Onsager's bound for 40 line charges in an anisotropic harmonic trap

40 classical line charges (or point vortices) move in a plane: 25 of kind A (charge q = 1) and 15 of kind B (charge q = 8). A pair at distance r has the energy −qq′ ln r, and the trap gives each particle q(x² + 16y²)/2. Enclose the lowest energy E₀.

Bounds are rounded outwards (lower ones down, upper ones up). Gaps come from the printed bounds.

Onsager's idea is to smear each charge over a disc of radius a. By Newton's theorem that can only lower the repulsions, and it adds the self-energy q²(1/8 − ½ ln a). The result is a charged fluid, whose energy is convex in its density, so it can't lie below the fluid's equilibrium.

The fluid. A uniform ellipse with charge Q = 145 and semi-axes X, Y has the inner field 2Q(x/X, y/Y)/(X + Y). To cancel the trap it needs X(X + Y) = 290 and Y(X + Y) = 145/8. So (X + Y)² = 2465/8, X = 16.5209 and Y = 1.0326. Its energy is Q²[3/8 − ½ ln((X + Y)/2)] = 21025[3/8 − ¼ ln(2465/32)] = −14949.89.

Smearing also raises a particle's trap energy by (17/8)qa². The two costs are least at a² = (2/17)q, when the disc has the fluid's density, and then total q²(3/8 − ½ ln a). The table uses the unrounded a.
kind | a | cost each | cost in all
A | 0.343 | 0.91002 | 22.75
B | 0.9701 | 24.96999 | 374.55
Subtracting 397.30 gives E₀ ≥ −15347.19.

The best of 300 numerical descents gives −15347.19 ≤ E₀ ≤ −15338.87. Smearing adds 28.97 to each of its second moments Σqx², which the table compares with the fluid's.
axis | fluid's edge | farthest particle | fluid's moment | crystal's | smeared crystal's
x | 16.52 | 15.95 | 9894 | 9835 | 9864
y | 1.03 | 0.88 | 38.65 | 11.57 | 40.54

Overlapping discs account for 2.5% of the gap (uncertified, from unrounded values): 6 AA pairs within 0.69, the closest at 0.54 (0.1%); 32 AB pairs within 1.31, the closest at 1.10 (1.4%) and 8 BB pairs within 1.94, the closest at 1.73 (1.0%). The rest is the smeared crystal's energy above the fluid's. Relative to Σq² = 985, the gap is 0.84%. Other shapes, each at its best size, do no better:
smearing | lower bound | gap
hollow rings | −15394.8 | 5.7%
Gaussian clouds | −15366.2 | 2.8%
discs of one radius, 0.894 | −15374.5 | 3.6%